Order of two Bloch levels at Γ in a tetragonal lattice with space group P4/nnc

A particle in the infinite continuum has H = −∇² + V, with

V = 2.5 C₁ − 1.5 C₂ + 3 C₃
C₁ = sin x sin z + sin y sin z
C₂ = cos 2x + cos 2y
C₃ = sin 2x cos y sin 2z − cos x sin 2y sin 2z

The coordinates are the phases bᵢ·r of the cell's reciprocal basis, so ∇² = ∂x² + ∂y² + 1.5∂z², with energies in units of ħ²b₁²/2m. Reciprocal vectors G = (h, j, l) have integer entries, and |G|² = h² + j² + 1.5l².

At Bloch vector k = (0, 0, 0), sector A is even under (x, y, z) → (x + π, −y, z + π), and odd under (−x, y + π, z + π) and (x + π, y + π, −z). Sector B is even under (−y, x + π, −z), and odd under (−x, y + π, z + π) and (x + π, y + π, −z). Bound their lowest levels, E_A and E_B, and Δ = E_B − E_A.

Bounds are rounded outwards (lower ones down, upper ones up), and each term in a sum's upper bound is rounded up. Percentages, and bounds on Δ for this V, come from the printed numbers.

Term by term V ≥ −(2.5×2 + 1.5×2 + 3×2) = −14, and subdividing the cell proves V ≥ v = −6.34.

Sector A has symmetrized waves of kinetic energy 1, 2.5, 3.5, …, of which nine are needed.

function | kinetic energy t | mean square
f₁ = cos y | 1 | 1/2
f₂ = sin x cos y sin z | 3.5 | 1/8
f₃ = cos 2x cos y | 5 | 1/4
f₄ = sin 2y sin z | 5.5 | 1/4
f₅ = cos x sin y sin 2z | 8 | 1/8
f₆ = cos 3y | 9 | 1/2
f₇ = sin 2x sin 2z | 10 | 1/4
f₈ = sin 2x cos 2y sin 2z | 14 | 1/8
f₉ = cos x sin 3y sin 2z | 16 | 1/8

C₁f₁ = f₂ + (1/2) f₄
C₂f₁ = (1/2) f₁ + f₃ + (1/2) f₆
C₃f₁ = −(1/2) f₅ + (1/2) f₇ + (1/2) f₈ − (1/2) f₉
Vf₁ = −0.75 f₁ + 2.5 f₂ − 1.5 f₃ + 1.25 f₄ − 1.5 f₅ − 0.75 f₆ + 1.5 f₇ + 1.5 f₈ − 1.5 f₉

So f₁ has energy θ = 1 − 0.75 = 0.25, and squared couplings (after normalization) w₂ = 2.5²/4 = 1.5625, w₃ = 1.5²/2 = 1.125, w₄ = 1.25²/2 = 0.78125, w₅ = 1.5²/4 = 0.5625, w₆ = 0.75² = 0.5625, w₇ = 1.5²/2 = 1.125, w₈ = 1.5²/4 = 0.5625 and w₉ = 1.5²/4 = 0.5625. W = V − v is nonnegative with mean 5.59 in f₁, so Cauchy–Schwarz gives W ≥ |Wf₁⟩⟨Wf₁|/⟨f₁, Wf₁⟩ (Aronszajn). This rank-one term lifts the lowest level of −∇² + v from −5.34 to at least E, for any E between that and the next level, −3.84, at which Σ w/(t + v − E) ≤ 5.59²/(E + 5.34) − 5.59. At E = −3.85 the left side is 1.5625/1.01 + 1.125/2.51 + 0.78125/3.01 + 0.5625/5.51 + 0.5625/6.51 + 1.125/7.51 + 0.5625/11.51 + 0.5625/13.51 ≤ 1.548 + 0.449 + 0.260 + 0.103 + 0.087 + 0.150 + 0.049 + 0.042 = 2.688 and the right is at least 15.381, so E_A ≥ −3.85. V averages 0 in f₂, so f₁ + u f₂ has energy (0.25 + 1.25 u + 0.875 u²)/(1 + 0.25 u²), and u = −0.68 gives E_A ≤ −0.17.

Sector B starts at t = 1, 5, 5.5, …, of which seven are needed.

function | t | mean square
g₁ = sin x − sin y | 1 | 1
g₂ = cos 2x sin y − sin x cos 2y | 5 | 1/2
g₃ = cos 2x sin z − cos 2y sin z | 5.5 | 1/2
g₄ = cos x cos y sin 2z | 8 | 1/8
g₅ = sin 3x − sin 3y | 9 | 1
g₆ = sin 2x sin 2y sin 2z | 14 | 1/8
g₇ = cos 3x cos y sin 2z + cos x cos 3y sin 2z | 16 | 1/4

C₁g₁ = −(1/2) g₃
C₂g₁ = −(1/2) g₁ − g₂ + (1/2) g₅
C₃g₁ = g₄ − g₆ − (1/2) g₇
Vg₁ = 0.75 g₁ + 1.5 g₂ − 1.25 g₃ + 3 g₄ − 0.75 g₅ − 3 g₆ − 1.5 g₇

Here θ = 1 + 0.75 = 1.75, and w₂ = 1.5²/2 = 1.125, w₃ = 1.25²/2 = 0.78125, w₄ = 3²/8 = 1.125, w₅ = 0.75² = 0.5625, w₆ = 3²/8 = 1.125 and w₇ = 1.5²/4 = 0.5625. Now W has mean 7.09, and E = −1.59 lies between −5.34 and −1.34. The sum is 1.125/0.25 + 0.78125/0.75 + 1.125/3.25 + 0.5625/4.25 + 1.125/9.25 + 0.5625/11.25 ≤ 4.500 + 1.042 + 0.347 + 0.133 + 0.122 + 0.050 = 6.194, against 7.09²/3.75 − 7.09 ≥ 6.314, so E_B ≥ −1.59. V averages 0.75 in g₂, so g₁ + u g₂ has energy (1.75 + 1.5 u + 2.875 u²)/(1 + 0.5 u²), and u = −0.35 gives E_B ≤ 1.49.

So far −1.42 ≤ Δ ≤ 5.34, which leaves the order open. Now let P project on a sector's n functions of least kinetic energy, listed above or not. Ritz's upper bound ignores the rest. Schur's lower bound keeps the couplings to them, but lowers V to −6.34 among them. Aronszajn's lowers W = V + 6.34 ≥ 0 to WP(PWP)⁻¹PW, and also bounds the second level, which Temple's inequality needs.

sector | n | Ritz (upper) | Schur | Aronszajn | Temple | (upper − best lower)/splitting | time
A | 1 | 0.25 | −3.85 | −3.85 | no bound | 281% | 5 ms
A | 3 | −0.19 | −2.24 | −1.89 | no bound | 116% | 4 ms
A | 8 | −0.44 | −1.21 | −1.08 | −5.19 | 44% | 6 ms
A | 18 | −0.67 | −0.85 | −0.84 | −1.87 | 12% | 7 ms
A | 42 | −0.775 | −0.789 | −0.788 | −0.948 | 0.89% | 12 ms
A | 94 | −0.78535 | −0.78574 | −0.78573 | −0.79454 | 0.026% | 34 ms
A | 209 | −0.7856851 | −0.7856901 | −0.7856900 | −0.7858739 | 0.00034% | 0.1 s
B | 1 | 1.75 | −1.85 | −1.59 | no bound | 229% | 5 ms
B | 3 | 1.17 | −0.09 | 0.05 | no bound | 77% | 4 ms
B | 7 | 0.83 | 0.56 | 0.58 | 0.09 | 17% | 6 ms
B | 17 | 0.698 | 0.668 | 0.670 | 0.556 | 1.9% | 5 ms
B | 39 | 0.6785 | 0.6747 | 0.6748 | 0.6499 | 0.25% | 10 ms
B | 87 | 0.675322 | 0.675299 | 0.675299 | 0.674968 | 0.0016% | 26 ms

Hence 1.4609841 ≤ Δ ≤ 1.4610120, and A is lower. Among all the levels at this k (uncertified), E_A is shared by bands 3 and 4 and E_B is band 9.

First-order perturbation theory gives Δ = 1.5. Second order gives 0.25 − 1.5625/2.5 − 1.125/4 − 0.78125/4.5 − 0.5625/7 − 0.5625/8 − 1.125/9 − 0.5625/13 − 0.5625/15 ≈ −1.186 for A, which is provably too low, by about 27% of |Δ|. For B it gives 1.75 − 1.125/4 − 0.78125/4.5 − 1.125/7 − 0.5625/8 − 1.125/13 − 0.5625/15 ≈ 0.940, which is provably too high, by about 18% of |Δ|.

With λV in place of V, the two unrounded second-order sums predict Δ ≈ 1.5 λ + 0.6264 λ².

λ | predicted | certified Δ
−1 | −0.874 | [−0.425, −0.424]
0.25 | 0.414 | [0.402, 0.403]
0.5 | 0.907 | [0.814, 0.815]
1 | 2.13 | [1.46, 1.47]
2 | 5.51 | [1.84, 1.85]
4 | 16.0 | [1.43, 1.44]